A particle in a floor plan of 16 rectangles

· · A · · · · ·
· · B C D · · ·
E F G H I J K L
· M N O P · · ·

The columns are 2, 3, 4, 2, 4, 2, 2 and 1 wide, and the rows, from the top, 1, 2, 2 and 1 high. Bound the lowest eigenvalue λ of the continuum −∇² in the lettered region, with ψ = 0 on its walls. How much does λ rise when one rectangle is removed?

Bounds, including those on each rise, are rounded outwards (lower ones down, upper ones up). Gaps and rises come from the printed bounds.

Enlarging the region lowers λ, so the enclosing 20×6 box gives λ ≥ π²(1/400 + 1/36) ≥ 0.2988. Rounding it into a disc of the same area 77 also lowers it (Faber–Krahn), so λ ≥ 2.4048²π/77 ≥ 0.2359. Along a wall-to-wall chord of length ℓ, the kinetic energy is at least π²/ℓ² per unit probability. Summed over the axis-parallel chords through a point, 1/ℓ² is 1/400 + 1/36 = 109/3600 in G; 1/169 + 1/36 = 205/6084 in N; 1/100 + 1/36 = 17/450 in B; 1/400 + 1/25 = 17/400 in H and I; 1/169 + 1/25 = 194/4225 in O and P; 1/100 + 1/25 = 1/20 in C and D; and no less in A, E, F, J, K, L and M. So λ ≥ 109π²/3600 ≥ 0.2988.

The inscribed 10×5 rectangle BCDGHINOP gives λ ≤ π²/20 ≤ 0.4935. A better trial state mixes the normalized ground states of three rectangles, each extended by zero: u₁ on BCDGHINOP (10×5, level 0.4935), u₂ on ABGN (4×6, level 0.8911) and u₃ on FGHIMNOP (13×3, level 1.156). Where they overlap, (∫uᵢuⱼ, ∫∇uᵢ·∇uⱼ) is (0.433, 0.162) for u₁u₂; (0.664, 0.302) for u₁u₃; (0.387, 0.129) for u₂u₃. These are rounded to the safe side, and ψ = 20u₁ + 3u₂ + u₃ has ∫ψ² ≥ 490.842 and ∫|∇ψ|² ≤ 238.8699, so λ ≤ 0.4867.

Hersch's method gives each shared edge its own number p, and adds p∫ψ² over that edge to the energy on one side and −p∫ψ² on the other, which changes nothing in total. Each rectangle then separates into intervals with these Robin coefficients at their ends (∞ at walls), and λ is at least the lowest rectangle's level. The table gives each interval's two coefficients and its ground state, with rounded constants and coordinates measured within the rectangle, and adds up the exact levels, each rounded down.

rectangle | x ends: ground state | y ends: ground state | level ≥
A | (∞, ∞): sin(πx/4) | (−1.06, ∞): sinh(0.427(1−y)) | 0.616 − 0.183 = 0.433
B | (∞, 0.17): sin(0.478x) | (−0.12, 1.06): sin(0.454(2−y) + 0.40) | 0.228 + 0.206 = 0.434
C | (−0.17, 0.14): cosh(0.199(2−x) + 0.87) | (−0.13, ∞): sin(0.693(2−y)) | −0.040 + 0.479 = 0.439
D | (−0.14, ∞): sin(0.275(4−x)) | (−0.23, ∞): sin(0.603(2−y)) | 0.075 + 0.363 = 0.438
E | (∞, −1.43): sinh(1.42x) | (∞, ∞): sin(πy/2) | −2.018 + 2.467 = 0.449
F | (1.43, −0.87): sinh(0.868x + 0.70) | (0.79, ∞): sin(1.10(2−y)) | −0.753 + 1.204 = 0.451
G | (0.87, −0.01): sin(0.301x + 0.33) | (0.87, 0.12): cos(0.589y − 0.98) | 0.090 + 0.346 = 0.436
H | (0.01, 0.17): cos(0.286x − 0.035) | (0.87, 0.13): cos(0.594y − 0.97) | 0.081 + 0.352 = 0.433
I | (−0.17, 1.42): sin(0.162(4−x) + 0.11) | (0.88, 0.23): cos(0.642y − 0.94) | 0.026 + 0.412 = 0.438
J | (−1.42, 1.42): exp(−1.42x) | (∞, ∞): sin(πy/2) | −2.017 + 2.467 = 0.450
K | (−1.42, 1.6): sinh(1.42(2−x) + 1.4) | (∞, ∞): sin(πy/2) | −2.015 + 2.467 = 0.452
L | (−1.6, ∞): sinh(1.43(1−x)) | (∞, ∞): sin(πy/2) | −2.031 + 2.467 = 0.436
M | (∞, −0.48): sinh(0.400x) | (∞, −0.79): sin(0.777y) | −0.161 + 0.604 = 0.443
N | (0.48, −0.03): sin(0.244x + 0.47) | (∞, −0.87): sin(0.616y) | 0.059 + 0.380 = 0.439
O | (0.03, 0.12): cos(0.267x − 0.11) | (∞, −0.87): sin(0.616y) | 0.071 + 0.380 = 0.451
P | (−0.12, ∞): sin(0.297(4−x)) | (∞, −0.88): sin(0.593y) | 0.087 + 0.351 = 0.438

Hence λ ≥ 0.433, set by A and H. Subdividing tightens this. Each row below uses the optimal p on its grid for the lower bound, and Rayleigh–Ritz with piecewise biquadratic functions for the upper one. Graded parts grow as 1:3:5:… from both ends.

parts per side | numbers p | functions | lower | upper | gap/upper | time
1 | 20 | 41 | 0.437 | 0.459 | 4.8% | 8 ms
2 equal | 104 | 209 | 0.441 | 0.454 | 2.9% | 20 ms
4 equal | 464 | 929 | 0.4465 | 0.4526 | 1.3% | 50 ms
8 equal | 1952 | 3905 | 0.4493 | 0.4521 | 0.62% | 0.2 s
8 graded | 1952 | 3905 | 0.4505 | 0.4518 | 0.29% | 0.2 s
16 graded | 8000 | 16001 | 0.45136 | 0.45173 | 0.082% | 1.0 s

The certificate's 0.433 closes 88% of the gap between the chords' 0.2988 and the upper bound 0.45173.

Removing a rectangle can only raise λ. The same method encloses the new level, here for seven of the rectangles, favouring the well-occupied ones, beside the (uncertified) probability that each held before. Rises are measured from [0.45136, 0.45173].

removed | probability | lower | upper | rise
A | 0.6% | 0.4803 | 0.4806 | 6.3% to 6.5%
B, which cuts off A | 17% | 0.6090 | 0.6100 | 34% to 36%
D | 6.6% | 0.5354 | 0.5367 | 18% to 19%
G | 25% | 0.6361 | 0.6370 | 40% to 42%
H | 21% | 0.7487 | 0.7513 | 65% to 67%
I, which cuts off JKL | 14% | 0.5522 | 0.5534 | 22% to 23%
O | 1.5% | 0.5427 | 0.5446 | 20% to 21%